Proving the ground-state spin of a linear trimer of e_g ions with seven electrons as the crystal field varies

The cluster has six orbitals and seven electrons, with model parameters in eV:
- ions A and C: orbitals z² and x²−y² at ε = 0; U = 2.5, J = 0.5
- ion B: orbitals z² and x²−y² at ε = −1; U = 2.5, J = 0.5
Each atom has Σ εᵢnᵢ + U Σ nᵢ↑nᵢ↓, plus Kanamori's (U − 5J/2)nᵢnⱼ − 2J Sᵢ·Sⱼ + J(c†ᵢ↑c†ᵢ↓cⱼ↓cⱼ↑ + h.c.) for each pair of its orbitals. The hopping −t Σσ (c†ᵢσ cⱼσ + h.c.) has t = 0.4 for A(z²)–B(z²) and B(z²)–C(z²); t = 0.1 for A(x²−y²)–B(x²−y²) and B(x²−y²)–C(x²−y²).

Let H(λ) be this Hamiltonian with λ eV added to the levels of A(z²), B(z²) and C(z²). E(S) is the finite model's lowest energy with seven electrons and total spin S. Which spin is lowest at each point of 0.5 ≤ λ ≤ 2?

Lower bounds are rounded down, intervals where the spin is proved are rounded inwards, and those that contain a crossing outwards. Percentages come from the printed intervals.

Values on a grid prove nothing in between, but each E is a minimum of functions linear in λ, and so is concave. It therefore lies above the chord through any two lower bounds, between their points, and below the straight line ⟨H(λ)⟩ of any one trial state, whose slope is that state's occupation of the raised orbitals. The lower bounds below come from verified Cholesky factorizations (the numbers of multiplets are 210 for S = 1/2 and 84 for S = 3/2; 0.1 s in all), and the lines from the lowest state at each point, rounded upwards.

λ | E(1/2) ≥ | line above E(1/2) | E(3/2) ≥ | line above E(3/2) | other spins ≥
0.5 | 5.2458 | 3.745 + 3.0018λ | 5.1940 | 3.6931 + 3.0021λ | 5.4803
1 | 6.7465 | 3.7455 + 3.0011λ | 6.6948 | 3.6936 + 3.0013λ | 6.9803
1.39 | 7.8721 | 5.0183 + 2.0533λ | 7.8652 | 3.694 + 3.001λ | 8.1503
1.4 | 7.8927 | 5.0192 + 2.0526λ | 7.8952 | 3.694 + 3.001λ | 8.1803
2 | 8.6263 | 6.5139 + 1.0563λ | 9.2785 | 5.2246 + 2.027λ | 9.9803

The lines above E(1/2) from λ = 1.4 and 2 meet at λ ≈ 1.50025, at a height of 8.0986. The nearest rival chord, under E(3/2), is at 8.1263 there and clears both ends too, so S = 1/2 on that whole interval. Between λ = 1.39 and 1.4, the chord under E(1/2) minus the line 3.694 + 3.001λ above E(3/2) goes from 0.00671 to −0.0027, which gives S = 3/2 from 1.39 up to 1.39713. The points were chosen one at a time, each near the middle of a long stretch that was still open. Using every interval's chords and the lines from its two ends, they decide this much:

point added | proved | share of the range left open
0.5 and 2 | S = 3/2 on (0.5, 0.56); S = 1/2 on (1.61, 2) | 70%
1 | S = 3/2 on (0.5, 1.04); S = 1/2 on (1.58, 2) | 36%
1.4 | S = 3/2 on (0.5, 1.38); S = 1/2 on (1.4, 2) | 1.3%
1.39 | S = 3/2 on (0.5, 1.39713); S = 1/2 on (1.39751, 2) | 0.025%

The quartet and the doublet cross somewhere in 1.39713 ≤ λ ≤ 1.39751. At λ = 1.4 their lines' slopes are 3.001 and 2.0526, so raising λ favours the doublet.